Proving the ground-state spin of a seven-site cluster with 11 bonds as the repulsion varies

The seven sites have one orbital each, and the 11 bonds are 1–2–3–4–5, 1–6, 1–7, 2–4, 2–5, 2–6, 2–7 and 3–5. The Hamiltonian is H = −t Σ hᵢⱼ + U Σ nᵢ↑nᵢ↓ + V Σ (nᵢ − 1)(nⱼ − 1), where hᵢⱼ = Σσ (c†ᵢσ cⱼσ + h.c.) hops along a bond. Here t = 1 and V = 2 on the bonds, so energies are in units of t.

E(S) is the finite model's lowest energy with eight electrons and total spin S. Which spin is lowest at each point of 1 ≤ U ≤ 16?

Lower bounds are rounded down, intervals where the spin is proved are rounded inwards, and those that contain a crossing outwards. Percentages come from the printed intervals.

The one-electron levels are −3.472, −1.679, 0, 1 (twice), 1.291 and 1.860, so eight free electrons leave an open shell, with two in the two orbitals at 1. Values on a grid prove nothing in between, but each E is a minimum of functions linear in U, and so is concave. It therefore lies above the chord through any two lower bounds, between their points, and below the straight line ⟨H(U)⟩ of any one trial state, whose slope is that state's number of doubly occupied sites. The lower bounds below come from verified Cholesky factorizations (the numbers of multiplets are 490 for S = 0 and 588 for S = 1; 2.0 s in all), and the lines from the lowest state at each point, rounded upwards.

U | E(0) ≥ | line above E(0) | E(1) ≥ | line above E(1) | other spins ≥
1 | −10.9297 | −14.1413 + 3.2118U | −10.2441 | −12.7508 + 2.5069U | −7.6816
2 | −7.8089 | −13.6526 + 2.922U | −7.8089 | −12.5251 + 2.3582U | −5.8827
2.5 | −6.4993 | −12.8641 + 2.546U | −6.6509 | −12.3326 + 2.2728U | −5.0031
4 | −3.0260 | −11.3302 + 2.0761U | −3.4516 | −11.4025 + 1.9878U | −2.4669
6 | 0.4881 | −7.8554 + 1.3906U | 0.1317 | −9.4843 + 1.6027U | 0.6067
8 | 3.0974 | −6.7509 + 1.2311U | 3.0293 | −7.5266 + 1.3196U | 3.2955
9 | 4.3007 | −6.3024 + 1.1782U | 4.3024 | −6.7865 + 1.2322U | 4.5214
10 | 5.4584 | −5.9341 + 1.1393U | 5.5026 | −6.2186 + 1.1722U | 5.6908
12 | 7.6823 | −5.3929 + 1.0897U | 7.7503 | −5.3141 + 1.0888U | 7.9167
16 | 11.9358 | −4.7778 + 1.0447U | 11.9969 | −4.684 + 1.0426U | 12.1429

The lines above E(0) from U = 12 and 16 meet at U ≈ 13.6689, at a height of 9.5021. The nearest rival chord, under E(1), is at 9.5221 there and clears both ends too, so S = 0 on that whole interval. Between U = 1 and 2, the chord under E(1) minus the line −14.1413 + 3.2118U above E(0) goes from 0.6854 to −0.0912, which gives S = 0 from 1 up to 1.882. Between U = 4 and 2.5, the chord under E(0) minus the line −11.4025 + 1.9878U above E(1) goes from 0.4253 to −0.0663, which gives S = 1 from 4 down to 2.703. The points were chosen one at a time, each near the middle of a long stretch that was still open. Using every interval's chords and the lines from its two ends, they decide this much:

point added | proved | share of the range left open
1 and 16 | S = 0 on (1, 1.39) and (15.87, 16) | 97%
8 | S = 0 on (1, 1.52) and (15.22, 16); S = 1 on (7.91, 8.31) | 89%
12 | S = 0 on (1, 1.52) and (11.27, 16); S = 1 on (7.91, 8.38) | 62%
4 | S = 0 on (1, 1.72) and (11.27, 16); S = 1 on (3.35, 4.93) and (7.69, 8.38) | 49%
10 | S = 0 on (1, 1.72) and (9.56, 16); S = 1 on (3.35, 4.93) and (7.69, 8.48) | 36%
6 | S = 0 on (1, 1.72) and (9.56, 16); S = 1 on (3.35, 8.48) | 18%
2.5 | S = 0 on (1, 1.83) and (9.56, 16); S = 1 on (2.28, 8.48) | 10%
9 | S = 0 on (1, 1.83) and (8.99, 16); S = 1 on (2.28, 8.91) | 3.5%
2 | S = 0 on (1, 1.999) and (8.99, 16); S = 1 on (2.001, 8.91) | 0.55%

The singlet and the triplet cross somewhere in 1.999 ≤ U ≤ 2.001. At U = 2 their lines' slopes are 2.922 and 2.3582, so raising U favours the triplet. The triplet and the singlet cross somewhere in 8.910 ≤ U ≤ 8.990. At U = 9 their lines' slopes are 1.2322 and 1.1782, so raising U favours the singlet.